Extinction rate of a population with threshold infection and drift

Each site of an infinite chain is empty (0) or holds a particle (1). Strings of adjacent sites change as follows:
1 → 0 at rate 1
100 → 110, 001 → 011 and 101 → 111 at rate 0.5 each
01 → 10 at rate 0.25
Bound the gap α above the empty state: the supremum of the rates at which the mean particle number decays exponentially from every finite start.

Bounds are rounded outwards (lower ones down, upper ones up). The percentage width comes from the printed bounds.

Let [w] count the occurrences of a pattern w, with * for any site, and let a prime denote the expected rate of change. Empty sites can be eliminated, as in [10] = [1] − [11]. Then
[1]′ = −[11] − 0.5[1*1] + 0.5[111]
[11]′ = [1] − 3.25[11] + 0.25[1*1]
[1*1]′ = 1.25[11] − 2.5[1*1] − [111] + 1.25[1**1] − 1.25[1*11] − 0.75[11*1] + [1111]
[111]′ = [11] + 0.5[1*1] − 4.75[111] + 0.25[11*1]

Lower bounds. These equations need not close. It is enough to find a combination F, at least a multiple of the particle number, with F′ ≤ −γF in every finite configuration; then α ≥ γ.
- F = [1] has F′ = −[11] − 0.5[1*1] + 0.5[111]. On the configurations 1, 11, 101, 111, 1001, 1011, 1101, 1111, −F′/F is 0, 0.50, 0.25, 0.67, 0, 0.50, 0.50, 0.75. In general −F′ = [11] + 0.5[101] ≥ 0, which does not show decay.
- F = 20[1] − 7[11] = 13[1] + 7[01] has F′ = −7[1] + 2.75[11] − 11.75[1*1] + 10[111]. On the configurations 1, 11, 101, 111, 1001, 1011, 1101, 1111, −F′/F is 0.35, 0.34, 0.64, 0.38, 0.35, 0.57, 0.57, 0.39. In general −F′ − 0.34F = 0.015[1] + 0.185[010] + 11.75[101] + 1.565[111] ≥ 0, so α ≥ 0.34.
- F = 30[1] − 12[11] − 7[1*1] + 5[111] = 16[1] + 7[01] + 7[001] + 2[011] has F′ = −12[1] + 5.25[11] + 2[1*1] − 1.75[111] − 8.75[1**1] + 8.75[1*11] + 6.5[11*1] − 7[1111]. On the configurations 1, 11, 101, 111, 1001, 1011, 1101, 1111, −F′/F is 0.40, 0.39, 0.42, 0.39, 0.55, 0.40, 0.44, 0.40. In general −F′ − 0.39F = 0.015[1] + 1.015[101] + 0.245[111] + 0.285[0100] + 8.75[1001] + 1.965[1101] + 0.5[1111] ≥ 0, so α ≥ 0.39.

Upper bounds. Ending the process once its particles span more than 3 sites only speeds the decay. The shapes 1, 11, 101, 111 then have the generator G = [[−2,1,0,0], [2,−3.25,0.25,1], [2,0.25,−4,0.5], [0,2,1,−4.25]]. The vector f = (19, 24, 16, 18) has −Gf = (14, 18, 11, 12.5) ≤ 0.750f, so α ≤ 0.750. Widths 2, 4, 6, 9, 12 with f optimized give 1.08, 0.583, 0.465, 0.422, 0.4126 (the last in 4 s).

An F with F′ ≥ −γF likewise gives α ≤ γ. Linear programs over the patterns up to each length, verified in integers, give:
length | α ≥ | α ≤ | seconds
1 | none | 1.00 | 0.2
2 | 0.344 | 0.750 | 0.2
3 | 0.397 | 0.552 | 0.2
4 | 0.4071 | 0.481 | 0.2
5 | 0.4094 | 0.448 | 0.3
6 | 0.4101 | 0.432 | 0.6
8 | 0.4103 | 0.4170 | 9.9

So 0.4103 ≤ α ≤ 0.4126, a width of 0.56% of the upper bound. Of the lengths tried, 2 is the first to prove exponential extinction.